A two-electron CdSe quantum dot in a magnetic field

Two electrons move in a continuous plane with ħω₀ = 1 meV of parabolic confinement and a perpendicular field of 2 T. CdSe is modelled by one band with m* = 0.13, dielectric constant 9.5 and |g*| = 0.7, taking 1 hartree = 27211.4 meV and μ_B = 0.057884 meV/T as exact. Is the ground state a singlet or a triplet?

Bounds on ε, on energies and on the fields at which levels change order are rounded outwards (lower ones down, upper ones up). Percentages come from the printed bounds.

In meV, ½ħω_c = 0.057884 × 2/0.13 = 0.890523, ħω = √(1² + 0.890523²) = 1.33904, and the effective hartree is 27211.4 × 0.13/9.5² = 39.1965. So the relative motion is p² + r²/4 + λ/r with λ = √(39.1965/1.33904) = 5.41037. If λ/r raises its lowest level of angular momentum m by ε, the energy is 1.33904(2 + m + ε) − 0.890523m, less 0.7 × 0.057884 × 2 = 0.081038 for the triplets of odd m. Only m ≥ 0 can win.

In the free state, Bazley gives ε ≥ min(λ/⟨r⟩, 2), and first order ε ≤ λ⟨r⟩/(2m + 1). The tangent 1/r ≥ 3/2a − r²/2a³ leaves an oscillator.
m | ⟨r⟩ | Bazley | a | tangent | first order
0 | √(π/2) | 2.000 | 2.3 | 3.5285 + 1(√0.1106 − 1), so 2.861 | 6.781
1 | (3/2)√(π/2) | 2.000 | 2.6 | 3.1214 + 2(√0.3843 − 1), so 2.361 | 3.391
2 | (15/8)√(π/2) | 2.000 | 2.9 | 2.7985 + 3(√0.5563 − 1), so 2.036 | 2.543
3 | (35/16)√(π/2) | 1.973 | 3.1 | 2.6179 + 4(√0.6368 − 1), so 1.809 | 2.120
4 | (315/128)√(π/2) | 1.754 | 3.4 | 2.3869 + 5(√0.7247 − 1), so 1.643 | 1.855

Now let f be that state times n powers of r. Rayleigh–Ritz gives upper bounds, and the inner projection λ/r ≥ λ|g⟩⟨g|r|g⟩⁻¹⟨g|, on the functions g = (free Hamiltonian − energy)f, gives lower ones.
m | at λ = 0 | simple bounds | n = 8
0 | 2.678 | [6.509, 11.759] | [7.39295, 7.39296]
1 | 3.046 | [6.207, 7.587] | [6.71783, 6.71784]
2 | 3.575 | [6.301, 6.981] | [6.62494, 6.62495]
3 | 3.943 | [6.584, 6.782] | [6.59004, 6.59005]
4 | 4.472 | [6.820, 6.957] | [6.83738, 6.83739]
The tangent at a = 3.7 puts m = 5 above 6.867 even with the Zeeman term, and rises by about 0.30 for each further m. So the ground state is the m = 3 triplet, with the m = 2 singlet 0.03489 to 0.03491 meV higher. Of the listed m, the simple bounds would leave m = 0, 1, 2 and 3 open.

The first five m have these energies at other fields, where a higher m may lie lower.
B (T) | ħω | λ | m = 0 | m = 1 | m = 2 | m = 3 | m = 4
0 | √(1 + 0²) = 1.000 | 6.261 | [5.897, 5.898] | [6.097, 6.098] | [6.597, 6.598] | [7.265, 7.266] | [8.029, 8.030]
0.5 | √(1 + 0.22263²) = 1.0245 | 6.185 | [6.008, 6.009] | [5.972, 5.973] | [6.285, 6.286] | [6.729, 6.730] | [7.311, 7.312]
1 | √(1 + 0.44526²) = 1.0946 | 5.984 | [6.323, 6.324] | [6.064, 6.065] | [6.218, 6.219] | [6.474, 6.475] | [6.915, 6.916]
3 | √(1 + 1.3358²) = 1.6686 | 4.847 | [8.777, 8.778] | [7.718, 7.719] | [7.441, 7.442] | [7.189, 7.190] | [7.321, 7.322]
4 | √(1 + 1.78105²) = 2.04258 | 4.381 | [10.287, 10.288] | [8.866, 8.867] | [8.445, 8.446] | [8.017, 8.018] | [8.078, 8.079]
6 | √(1 + 2.672²) = 2.853 | 3.707 | [13.400, 13.401] | [11.301, 11.302] | [10.659, 10.660] | [9.948, 9.949] | [9.932, 9.933]

These selected pairs of levels provably change order:
m | n | between (T) | width/upper end | time
0 and 1 | 2 | not resolved | – | –
0 and 1 | 3 | 0.361 and 0.430 | 16% | 0.28 s
0 and 1 | 4 | 0.42122 and 0.42222 | 0.24% | 0.22 s
0 and 1 | 6 | 0.42180 and 0.42181 | 0.0024% | 0.16 s
1 and 3 | 8 | 1.73192 and 1.73193 | 0.00058% | 0.24 s
1 and 2 | 8 | 1.58540 and 1.58542 | 0.0013% | 0.25 s